A colour centre with 6 nuclei, in a field

An electron spin 1/2 has H = 100 Sᶻ + Σ A S·I (model values, MHz) with 1 × ¹⁵N (I = 1/2, A = 50), 2 × ¹³C (I = 1/2, A = 30) and 3 × ¹³C (I = 1/2, A = −40). Bound the lowest energy E at M = Sᶻ + Σ Iᶻ = 1/2 and 3/2.

Bounds are rounded outwards (lower ones down, upper ones up), and the pieces' minima and the coefficients in Hψ/ψ are rounded down. Gains and percentages come from the printed bounds.

A star of bonds has no sign problem, so by Perron–Frobenius each group's total spin K is maximal in the lowest state, K = (1/2, 1, 3/2). Give each a piece A S·K + βSᶻ − μm, with m = Sᶻ + Kᶻ. These sum to H − μM if Σβ = 100 + 2μ, and then E ≥ μM + the sum of their minima. Their lower Breit–Rabi levels are −A/4 − μm − ½√(A²(K+½)² + 2Aβm + β²), or AK/2 ± β/2 − μm in the stretched states m = ±(K+½). With μ = 0, β = (62, 38, 0) gives E ≥ −52.325 − 41.445 − 30.000 = −123.77 at every M.

Barta's bound is E ≥ min Hψ/ψ for any ψ > 0, with the off-diagonal elements made negative. View a group as 2K qubits with n up, and take ψ = Π zⁿ. To the diagonal energy, flip-flops add −Σ|A|z(2K − n)/2 with the electron up, and −Σ|A|n/(2z) with it down.

M = 1/2. The basis state Sᶻ = −1/2, Kᶻ = (1/2, 1, −1/2) gives E ≤ −(100 + 50×1/2 + 30×1 + 40×1/2)/2 = −87.5. With μ = 9 the minima are:
  A = 50, β = 47, at m = 0: −12.5 − ½√(50² + 47²) ≥ −46.812
  A = 30, β = 25, at m = 1/2: −7.5 − 4.5 − ½√(45² + 750 + 25²) ≥ −41.155
  A = −40, β = 46, at m = −1: 10 + 9 − ½√(80² + 3680 + 46²) ≥ −36.218
So E ≥ −46.812 − 41.155 − 36.218 + 4.5 = −119.685. With z = (1.9, 2.1, 3.4), Hψ/ψ is at least:
  electron up, Σn = 3: −262 + 72.5n₁ + 46.5n₂ + 48n₃, least at (0, 2, 1): −121
  electron down, Σn = 4: −52.5 − 38.158n₁ − 22.143n₂ + 14.117n₃, least at (1, 2, 1): −120.827
So E ≥ −121 by Barta. Diagonalizing 11 states certifies [−101.466, −101.465], with ⟨Kᶻ⟩ ≈ (0.44, 0.94, −0.47).

M = 3/2. The basis state Sᶻ = −1/2, Kᶻ = (1/2, 1, 1/2) gives E ≤ −(100 + 50×1/2 + 30×1 − 40×1/2)/2 = −67.5. With μ = 16 the minima are:
  A = 50, β = 39, at m = 0: −12.5 − ½√(50² + 39²) ≥ −44.206
  A = 30, β = 18, at m = 1/2: −7.5 − 8 − ½√(45² + 540 + 18²) ≥ −42.375
  A = −40, β = 75, at m = 0: 10 − ½√(80² + 75²) ≥ −44.830
So E ≥ −44.206 − 42.375 − 44.830 + 24 = −107.411. With z = (2, 3.6, 4.5), Hψ/ψ is at least:
  electron up, Σn = 4: −375.5 + 75n₁ + 69n₂ + 70n₃, least at (0, 2, 2): −97.5
  electron down, Σn = 5: −52.5 − 37.5n₁ − 19.167n₂ + 15.555n₃, least at (1, 2, 2): −97.224
So E ≥ −97.5 by Barta. Diagonalizing 8 states certifies [−86.7178, −86.7177], with ⟨Kᶻ⟩ ≈ (0.43, 0.93, 0.51).

Each bound's distance from the upper end of E's enclosure, relative to that end's gain below the basis state. The last two bounds optimize a log ψ that is quadratic in the n's:
M | gain | pieces | Barta | quadratic, lower | quadratic, upper
1/2 | 13.965 | 130% | 140% | −103.11 (12%) | −101.438 (0.19%)
3/2 | 19.2177 | 108% | 56% | −86.7178 (<0.01%) | −86.7177 (<0.01%)